Cutting a C₂₂H₁₆ hydrocarbon with four hexagons into fragments: lower bounds in the extended Hubbard model

The molecule is C₂₂H₁₆, with the SMILES C=Cc1ccc2c(ccc3c2ccc2cccc(C=C)c23)c1. Its 22 carbons, numbered in that order, have one π orbital each, and the 25 bonds are 1–2–…–20, 3–22, 6–11, 7–22, 10–21, 14–21 and 18–21. The Hamiltonian is H = −t Σ hᵢⱼ + U Σ nᵢ↑nᵢ↓ + V Σ (nᵢ − 1)(nⱼ − 1), where hᵢⱼ = Σσ (c†ᵢσ cⱼσ + h.c.) hops along a bond. Here t = 1, U = 4 and V = 1 on the bonds, so energies are in units of t.

We bound E₀, the lowest energy of this finite lattice model with 22 π electrons, using interacting pieces of at most six atoms.

Bounds are rounded outwards (lower ones down, upper ones up). Gaps and percentages come from the printed numbers.

From above, the best determinant found, which breaks spin symmetry with |n↑ − n↓| up to 0.78, gives −14.168 and a matrix-product state of bond dimension 300 gives E₀ ≤ −16.606, with a hopping energy of −26.3. For a lower bound, put xᵢ = nᵢ − 1 and qᵢ = xᵢ²/2. Since Σxᵢ = 0, the on-site terms equal 4Σqᵢ. If H is cut into pieces, E₀ is at least the sum of their lowest eigenvalues, each taken over all electron numbers N and spins S (Anderson's bound).

Start with the bonds. Each term is shared equally among those of the 25 pieces that contain it. Like pieces share a row.

piece | how many | N, S | energy ≥
−h₁₂ + 4q₁ + 2q₂ + x₁x₂ | 2 | 2, 0 | −1.2361
−h₂₃ + 2q₂ + (4/3)q₃ + x₂x₃ | 12 | 2, 0 | −1.6943
−h₄₅ + 2(q₄ + q₅) + x₄x₅ | 5 | 2, 0 | −1.5616
−h₆₇ + (4/3)(q₆ + q₇) + x₆x₇ | 6 | 2, 0 | −1.8403

So E₀ ≥ −2×1.2361 − 12×1.6943 − 5×1.5616 − 6×1.8403 = −41.6536. The pieces' ground states disagree: ⟨q₂⟩ is 0.138 in {1, 2} but 0.209 in {2, 3} (the trial state has 0.124). Moving a little of a term to the piece where it contributes the higher energy raises the sum.

The next table tunes the shares, then adds a free-electron piece that spans the whole graph (its minimum is −Σ|one-electron levels|), and then lets overlapping pieces trade terms Sᵢ·Sⱼ, xᵢxⱼ and longer hops that cancel in the sum. A piece that lies inside a larger one is dropped. A linking piece is a bond that those rings miss, with its neighbours if that makes at most six.

pieces | how many | atoms in each | equal | tuned | free piece | trades | gap/hopping energy | seconds
bonds | 25 | 2 | −41.66 | −41.40 | −27.01 | −27.01 | 40% | 5.5
stars (an atom and its neighbours) | 20 | 3–4 | −23.29 | −19.80 | −19.80 | −19.72 | 12% | 7.9
connected triples | 36 | 3 | −26.52 | −23.27 | −21.84 | −21.73 | 19% | 15
hexagons with linking pieces | 6 | 5–6 | −21.80 | −21.06 | −20.03 | −19.83 | 12% | 15
connected sets of four | 61 | 4 | −26.42 | −19.56 | −19.56 | −18.91 | 8.8% | 95
bonds with all their neighbours | 23 | 4–6 | −23.20 | −19.11 | −19.11 | −18.18 | 6.0% | 89

For the bonds with all their neighbours, the three steps remove 62%, 0% and 14% of the equal shares' gap. The stars end above the hexagons with linking pieces, although the latter have up to six atoms.

Here is a whole certificate on the hexagons with linking pieces, with the shares from the column “free piece” rounded. A piece's slack is its mean in the trial state less its bound.

piece | copies | N, S | energy ≥ | slack
−(h₁₂ + h₂₃) − 0.4h₃₄ − 0.3h₃,₂₂ + 4(q₁ + q₂) + 3.7q₃ + 0.3q₄ + 0.2q₂₂ + x₁x₂ + x₂x₃ + 0.7x₃x₄ + 0.8x₃x₂₂ | 1 | 5, 1/2 | −1.936 | 0.148
−0.6(h₃₄ + h₅₆ + h₇,₂₂) − 0.7h₃,₂₂ − 0.9h₄₅ − 0.2h₆₇ + 0.3q₃ + 3.7q₄ + 4q₅ + 2.6q₆ + 2.3q₇ + 3.8q₂₂ + 0.3x₃x₄ + 0.2x₃x₂₂ + x₄x₅ + x₅x₆ + x₇x₂₂ + 0.9x₆x₇ | 1 | 6, 0 | −2.498 | 0.471
−0.3(h₆₇ + h₁₀,₁₁) − 0.2h₆,₁₁ − 0.6h₇₈ − 0.9h₈₉ − 0.7h₉,₁₀ + 1.4q₆ + 1.7q₇ + 4(q₈ + q₉) + 2.7q₁₀ + 2q₁₁ + 0.1x₆x₇ + x₆x₁₁ + x₇x₈ + x₈x₉ + x₉x₁₀ + 0.6x₁₀x₁₁ | 1 | 6, 0 | −1.944 | 0.646
−0.2(h₁₀,₁₁ + h₁₀,₂₁) − 0.6h₁₁,₁₂ − 0.9h₁₂,₁₃ − 0.7h₁₃,₁₄ − 0.4h₁₄,₂₁ + 1.3q₁₀ + 2(q₁₁ + q₁₄) + 4(q₁₂ + q₁₃) + 2.6q₂₁ + 0.4(x₁₀x₁₁ + x₁₄x₂₁) + x₁₀x₂₁ + x₁₁x₁₂ + x₁₂x₁₃ + x₁₃x₁₄ | 1 | 6, 0 | −1.948 | 0.653
−0.7h₁₄,₁₅ − 0.1h₁₄,₂₁ − (h₁₅,₁₆ + h₁₆,₁₇) − 0.5h₁₇,₁₈ + 2q₁₄ + 4(q₁₅ + q₁₆ + q₁₇) − 0.2q₁₈ + 0.2q₂₁ + x₁₄x₁₅ + x₁₅x₁₆ + x₁₆x₁₇ + 0.6x₁₄x₂₁ + 0.3x₁₇x₁₈ − 0.1x₁₈x₂₁ | 1 | 6, 0 | −2.367 | 0.227
−0.4h₁₇,₁₈ − 0.9h₁₈,₁₉ − 0.5h₁₈,₂₁ − h₁₉,₂₀ + 4.2q₁₈ + 4(q₁₉ + q₂₀) + 1.2q₂₁ + 0.7x₁₇x₁₈ + x₁₈x₁₉ + x₁₉x₂₀ + 1.1x₁₈x₂₁ | 1 | 4, 0 or 6, 0 | −1.964 | 0.225
−0.1(h₄₅ + h₈₉ + h₁₂,₁₃ + h₁₇,₁₈ + h₁₈,₁₉) − 0.4(h₅₆ + h₇₈ + h₇,₂₂ + h₁₁,₁₂) − 0.5(h₆₇ + h₁₀,₁₁ + h₁₄,₂₁ + h₁₈,₂₁) − 0.8(h₆,₁₁ + h₁₀,₂₁) − 0.3(h₉,₁₀ + h₁₃,₁₄ + h₁₄,₁₅) | 1 | free | −7.427 | 1.109

So E₀ ≥ −1.936 − 2.498 − 1.944 − 1.948 − 2.367 − 1.964 − 7.427 = −20.084. The slacks add up to 3.479, which is this certificate's gap up to rounding, and 32% of that lies in the free piece. The best entry in the table of all the cuts gives −18.18 ≤ E₀ ≤ −16.606.